Shooting with a truncated series for a Coulomb-plus-linear potential in five dimensions

(a) A particle in five dimensions has H = −∇² + V with V = 2r − 2/r (ħ²/2m = 1). E₀ is its lowest energy with angular momentum ℓ = 2. Enclose E₀ with a few terms of a Taylor series.
(b) As in (a), with V = 2r − 10/r.
(c) As in (a), with V = 2r − 16/r.

Bounds are rounded outwards (lower ones down, upper ones up). Gaps and percentages come from the rounded numbers as printed.

(a) Writing ψ = r²Yf(r), with Y a spherical harmonic, makes f a radial function in 9 dimensions, with ∇²f = f″ + 8f′/r and weight r⁸.

Solve (H − E)Pφ = 0 by a series P = Σcₙrⁿ with c₀ = 1, and cut it off, leaving (H − E)Pφ = Rφ. If P > 0 and R ≥ 0, Barta's inequality gives E₀ ≥ E. If R ≤ 0 up to a first zero of P, then Pφ cut off there is a trial state, and E₀ ≤ E.

With E = 20/3 and φ = e^(−2r), n(n + 7)cₙ = (4n + 10)cₙ₋₁ − (32/3)cₙ₋₂ + 2cₙ₋₃. So c₁ = 14/8 = 7/4 and c₂ = (63/2 − 32/3)/18 = 125/108. Stopping there,
  P = 125r²/108 + 7r/4 + 1 > 0
  R = 125r³/54 − 1433r²/162 + 475r/54 = (125/54)r(r − 1433/750)² + 84011r/243000 ≥ 0
so E₀ ≥ 20/3 > 6.66.

With E = 8 and φ = e^(−2r), n(n + 7)cₙ = (4n + 10)cₙ₋₁ − 12cₙ₋₂ + 2cₙ₋₃. So c₁ = 14/8 = 7/4, c₂ = (63/2 − 12)/18 = 13/12, c₃ = (143/6 − 21 + 2)/30 = 29/180 and c₄ = (377/90 − 13 + 7/2)/44 = −239/1980. Stopping there,
  P(6) = 1 + 21/2 + 39 + 174/5 − 8604/55 < 0
  −R = 239r⁵/990 − 1753r⁴/990 + 559r³/165 = (239/990)r³(r − 1753/478)² + 26683r³/189288 ≥ 0 up to r = 6
so E₀ ≤ 8.

So 6.66 ≤ E₀ ≤ 8.00, a gap of 45% of the kinetic energy (2.96). Numerically (uncertified) E₀ ≈ 7.193. On the same scale the lower bound misses it by 18%, and the upper by 27%.

(b) With E = 5/2 and φ = e^(−5r/2), n(n + 7)cₙ = (5n + 5)cₙ₋₁ − (35/4)cₙ₋₂ + 2cₙ₋₃. So c₁ = 10/8 = 5/4 and c₂ = (75/4 − 35/4)/18 = 5/9. Stopping there,
  P = 5r²/9 + 5r/4 + 1 > 0
  R = 10r³/9 − 85r²/36 + 313r/144 = (10/9)r(r − 17/16)² + 353r/384 ≥ 0
so E₀ ≥ 5/2 = 2.5.

With E = 5 and φ = e^(−5r/2), n(n + 7)cₙ = (5n + 5)cₙ₋₁ − (45/4)cₙ₋₂ + 2cₙ₋₃. So c₁ = 10/8 = 5/4, c₂ = (75/4 − 45/4)/18 = 5/12 and c₃ = (25/3 − 225/16 + 2)/30 = −179/1440. Stopping there,
  P(7) = 1 + 35/4 + 245/12 − 61397/1440 < 0
  −R = 179r⁴/720 − 857r³/384 + 1525r²/288 = (179/720)r²(r − 9/2)² + 11r³/1920 + 751r²/2880 ≥ 0 up to r = 7
so E₀ ≤ 5.

With E = 7/2 and φ = e^(−5r/2), n(n + 7)cₙ = (5n + 5)cₙ₋₁ − (39/4)cₙ₋₂ + 2cₙ₋₃. So c₁ = 10/8 = 5/4, c₂ = (75/4 − 39/4)/18 = 1/2, c₃ = (10 − 195/16 + 2)/30 = −1/160 and c₄ = (−5/32 − 39/8 + 5/2)/44 = −81/1408. Stopping there,
  P(5) = 1 + 25/4 + 25/2 − 25/32 − 50625/1408 < 0
  −R = 81r⁵/704 − 15443r⁴/28160 + 4681r³/7040 = (81/704)r³(r − 12/5)² + 109r⁴/28160 + 7r³/3200 ≥ 0 up to r = 5
so E₀ ≤ 7/2 = 3.5.

So 2.50 ≤ E₀ ≤ 3.50, a gap of 21% of the kinetic energy (4.72). Numerically (uncertified) E₀ ≈ 3.363. On the same scale the lower bound misses it by 18%, and the upper bounds 5.00 and 3.50 by 35% and 2.9%.

(c) With E = −1 and φ = e^(−3r), n(n + 7)cₙ = (6n + 2)cₙ₋₁ − 8cₙ₋₂ + 2cₙ₋₃. So c₁ = 8/8 = 1 and c₂ = (14 − 8)/18 = 1/3. Stopping there,
  P = r²/3 + r + 1 > 0
  R = 2r³/3 − 2r²/3 + 2r/3 = (1/6)r(r − 2)² + r³/2 ≥ 0
so E₀ ≥ −1.

With E = 1/2 and φ = e^(−3r), n(n + 7)cₙ = (6n + 2)cₙ₋₁ − (19/2)cₙ₋₂ + 2cₙ₋₃. So c₁ = 8/8 = 1, c₂ = (14 − 19/2)/18 = 1/4 and c₃ = (5 − 19/2 + 2)/30 = −1/12. Stopping there,
  P(7) = 1 + 7 + 49/4 − 343/12 < 0
  −R = r⁴/6 − 31r³/24 + 61r²/24 = (1/6)r²(r − 31/8)² + 5r²/128 ≥ 0 up to r = 7
so E₀ ≤ 1/2 = 0.5.

With E = 0 and φ = e^(−3r), n(n + 7)cₙ = (6n + 2)cₙ₋₁ − 9cₙ₋₂ + 2cₙ₋₃. So c₁ = 8/8 = 1, c₂ = (14 − 9)/18 = 5/18, c₃ = (50/9 − 9 + 2)/30 = −13/270 and c₄ = (−169/135 − 5/2 + 2)/44 = −43/1080. Stopping there,
  P(5) = 1 + 5 + 125/18 − 325/54 − 5375/216 < 0
  −R = 43r⁵/540 − 283r⁴/1080 + 77r³/270 = (43/540)r³(r − 283/172)² + 8621r³/123840 ≥ 0 up to r = 5
so E₀ ≤ 0.

So −1.00 ≤ E₀ ≤ 0.00, a gap of 14% of the kinetic energy (6.94). Numerically (uncertified) E₀ ≈ −0.218. On the same scale the lower bound misses it by 11%, and the upper bounds 0.50 and 0.00 by 10% and 3.1%.